An electron in a layer with an electric field: hypervirial bounds

In effective atomic units, H = −½ d²/dz² + 0.1z acts in the 1D continuum region 0 < z < 4, with ψ = 0 on both walls. The electric force is 0.1, towards the left wall. Use moments of the density to locate E, the lowest level, and its force on the wall at z = R = 4, meaning −∂E/∂R at fixed potential.

Bounds, including intermediate ones, are rounded outwards (lower ones down, upper ones up), and the e at which the search starts is rounded down. Gaps come from the printed numbers.

With z = 4x and e = 32E, u = ψ obeys −u″ + Qu = eu, where Q = (64/5)x. Let ∫u² dx = 1 and w = u′(1)². For g(0) = 0, the commutator with g∂ + ∂g gives ⟨Dg⟩ = g(1)w, where Dg = ½g‴ + 2(e − Q)g′ − Q′g. So
  g = x: w = 2e − (192/5)⟨x⟩
  g = x²: w = 4e⟨x⟩ − 64⟨x²⟩
  g = x³: w = 6e⟨x²⟩ + 3 − (448/5)⟨x³⟩
  g = x⁴: w = 8e⟨x³⟩ + 12⟨x⟩ − (576/5)⟨x⁴⟩
  g = x⁵: w = 10e⟨x⁴⟩ + 30⟨x²⟩ − (704/5)⟨x⁵⟩
  g = x⁶: w = 12e⟨x⁵⟩ + 60⟨x³⟩ − (832/5)⟨x⁶⟩
  g = x⁷: w = 14e⟨x⁶⟩ + 105⟨x⁴⟩ − 192⟨x⁷⟩
If Dg > 0 inside and g(1) ≤ 0, the two sides have opposite signs, so no level has that e. Dg is linear in e, so checking two energies excludes all between. The windows below are placed knowing the levels, from local-energy bounds.

Since 0.1z ≥ 0, and the lowest level without it is at least 0.3084, E ≥ 0.3084. The search therefore starts at e = 9.

g = x − 3x² − 5x³ + 19x⁴ − 18x⁵ + 6x⁶ has g(1) = 0 and
  Dg = e(2 − 12x − 30x² + 152x³ − 180x⁴ + 72x⁵) − 15 + (948/5)x − 348x² + 808x³ − (10944/5)x⁴ + (12672/5)x⁵ − (4992/5)x⁶.
At e = 9 that is 3 + (408/5)x − 618x² + 2176x³ − (19044/5)x⁴ + (15912/5)x⁵ − (4992/5)x⁶, which stays above 2.9 on 0 < x < 1, coming closest near x = 0.
At e = 13 that is 11 + (168/5)x − 738x² + 2784x³ − (22644/5)x⁴ + (17352/5)x⁵ − (4992/5)x⁶, which stays above 0.022 on 0 < x < 1, coming closest near x = 0.38.
This excludes 9 ≤ e ≤ 13.

g = 7x + 6x² − 60x³ − 8x⁴ + 206x⁵ − 228x⁶ + 77x⁷ has g(1) = 0 and
  Dg = e(14 + 24x − 360x² − 64x³ + 2060x⁴ − 2736x⁵ + 1078x⁶) − 180 − (1824/5)x + 5796x² − 8304x³ + (45033/5)x⁴ − (145024/5)x⁵ + (189696/5)x⁶ − 14784x⁷.
At e = 13 that is 2 − (264/5)x + 1116x² − 9136x³ + (178933/5)x⁴ − (322864/5)x⁵ + (259766/5)x⁶ − 14784x⁷, which stays above 1.1 on 0 < x < 1, coming closest near x = 0.04.
At e = 15 that is 30 − (24/5)x + 396x² − 9264x³ + (199533/5)x⁴ − (350224/5)x⁵ + (270546/5)x⁶ − 14784x⁷, which stays above 0.13 on 0 < x < 1, coming closest near x = 0.38.
This excludes 13 ≤ e ≤ 15.

g = 3x − 72x² + 329x³ − 571x⁴ + 427x⁵ − 116x⁶ has g(1) = 0 and
  Dg = e(6 − 288x + 1974x² − 4568x³ + 4270x⁴ − 1392x⁵) + 987 − (34836/5)x + 17418x² − (182192/5)x³ + (328896/5)x⁴ − (300608/5)x⁵ + (96512/5)x⁶.
At e = 25 that is 1137 − (70836/5)x + 66768x² − (753192/5)x³ + (862646/5)x⁴ − (474608/5)x⁵ + (96512/5)x⁶, which stays above 0.42 on 0 < x < 1, coming closest near x = 0.25.
At e = 27 that is 1149 − (73716/5)x + 70716x² − (798872/5)x³ + (905346/5)x⁴ − (488528/5)x⁵ + (96512/5)x⁶, which stays above 1.1 on 0 < x < 1, coming closest near x = 0.70.
This excludes 25 ≤ e ≤ 27.

Local-energy bounds show that the lowest level is the only one between e = 15 and 25, with the next Δ ≈ 29.8 higher. For each degree of g, linear programs extend chains of excluded windows inwards from those two values until the steps become small, each aimed part of the way to the known level and checked exactly. On what is left, any g with g(1) = 1 puts w between the extremes of Dg.
degree | new windows | e ≥ | e ≤ | gap/Δ | w ≥ | w ≤ | seconds
4 | 0 | 15 | 25 | 0.34 | 11 | 31 | 0.06
6 | 6 | 15.0 | 18.0 | 0.10 | 12.2 | 17.3 | 0.1
8 | 13 | 15.96 | 16.22 | 0.0087 | 13.84 | 14.26 | 0.3
10 | 14 | 16.079 | 16.106 | 9.1e-4 | 14.034 | 14.078 | 0.4
12 | 14 | 16.0890 | 16.0912 | 7.4e-5 | 14.0500 | 14.0538 | 0.5
The best of these give 0.502781 ≤ E ≤ 0.502850, and the force w/(2R³) = w/128 lies between 0.109765 and 0.109796.

The eigenfunction has e ≈ 16.09, ⟨x⟩ ≈ 0.4721 and ⟨x²⟩ ≈ 0.2552 (uncertified), so the first relation reads w ≈ 32.18 − 18.13 ≈ 14.1.